Two-photon Rabi model with a Kerr term: can a converged truncation be trusted?

A doublet (σz = ±1, σ₊ = σ₋† = |↑⟩⟨↓|) couples to an untruncated oscillator a. In units of a's quantum,
H = a†a + 6σz + 0.0002a†²a² + 0.51(a² + a†²)(σ₊ + σ₋).
Among the states that H connects to |0,↓⟩ (no quanta), the lowest level seems to settle when a few are kept. Is that plateau the sector's ground energy?

Bounds are rounded outwards (lower ones down, upper ones up). Gaps and percentages come from the printed numbers, and the percentage for the plateau is rounded up.

a²σ₊ annihilates |0,↓⟩, and a†²σ₊ and a†²σ₋ alternately generate |0,↓⟩, |2,↑⟩, |4,↓⟩, |6,↑⟩, |8,↓⟩, …. In this chain d(n) = ⟨n|H|n⟩ and β(n) = ⟨n−1|H|n⟩², counting sites from 0.
|4j,↓⟩: d(2j) = 4j − 6 + 0.0002(4j)(4j−1) = 0.0032j² + 3.9992j − 6, β(2j) = 0.2601(4j)(4j−1).
|4j+2,↑⟩: d(2j+1) = (4j+2) + 6 + 0.0002(4j+2)(4j+1) = 0.0032j² + 4.0024j + 8.0004, β(2j+1) = 0.2601(4j+2)(4j+1).
Thus d = −6, 8.0004, −1.9976, 12.006, 2.0112, 16.018, 6.0264, 20.0364, … and β = 0, 0.5202, 3.1212, 7.803, 14.5656, 23.409, 34.3332, 47.3382, ….

Cut after sites 1, 2, 3, 4, 6 and 8, the chain gives the upper bounds −6.03705799, −6.03920905, −6.03948339, −6.03951835, −6.03952554 and −6.03952583.

Further along, a flat wave of alternating sign has about this energy:
n | (d(n) + d(n+1))/2 | β(n+1) | β(n+2) | mean d minus both √β
2 | 5.0042 | 7.803 | 14.5656 | −1.61
4 | 9.0146 | 23.409 | 34.3332 | −1.68
10 | 21.0842 | 120.1662 | 143.5752 | −1.86
20 | 41.3282 | 447.8922 | 492.1092 | −2.02
40 | 82.2962 | 1727.5842 | 1813.4172 | −1.85
100 | 209.0402 | 10560.5802 | 10771.2612 | 2.49
200 | 433.0802 | 41928.6402 | 42347.4012 | 22.5
400 | 929.1602 | 167088.7602 | 167923.6812 | 111

For any weight q > 0, a link can lower the energy by at most qψ(n)² + (β/q)ψ(n−1)², by a completed square. So H ≥ diag R, with R(n) = d(n) − q(n) − β(n+1)/q(n+1) and q(0) = 0. The weights q(2j) = 0.5(4j) and q(2j+1) = 0.51(4j+2) give
R(2j) = 0.0032j² + 3.9992j − 6 − 0.5(4j) − 0.51(4j+1) = 0.0032j² − 0.0408j − 6.51,
R(2j+1) = 0.0032j² + 4.0024j + 8.0004 − 0.51(4j+2) − 0.5202(4j+3) = 0.0032j² − 0.1184j + 5.4198.
So the lowest energy is E ≥ R(12) = −6.6396.

Now keep up to 41 sites exact. Positive Schur pivots on those sites prove each lower bound. With S = d(0) − E ≈ 0.0395:
last site kept | lower (pivots) | upper (chain cut there) | gap/S | time
5 | −6.64 (tail) | −6.03 | 15 | 4 ms
10 | −6.64 (tail) | −6.03 | 15 | 5 ms
16 | −6.62 (tail) | −6.03 | 15 | 5 ms
23 | −6.54 (tail) | −6.03 | 13 | 6 ms
31 | −6.35 (tail) | −6.03 | 8.1 | 6 ms
40 | −6.0395258513 | −6.0395258512 | 2.5e-9 | 7 ms
(tail): set by the least R further out.

So the plateau is the lowest level, to within 0.00006% of S. The last trial state peaks on site 0, |0,↓⟩, with ⟨a†a⟩ ≈ 0.00915 and ⟨σz⟩ ≈ −0.994 (uncertified). The first bound is short by 1519% of S.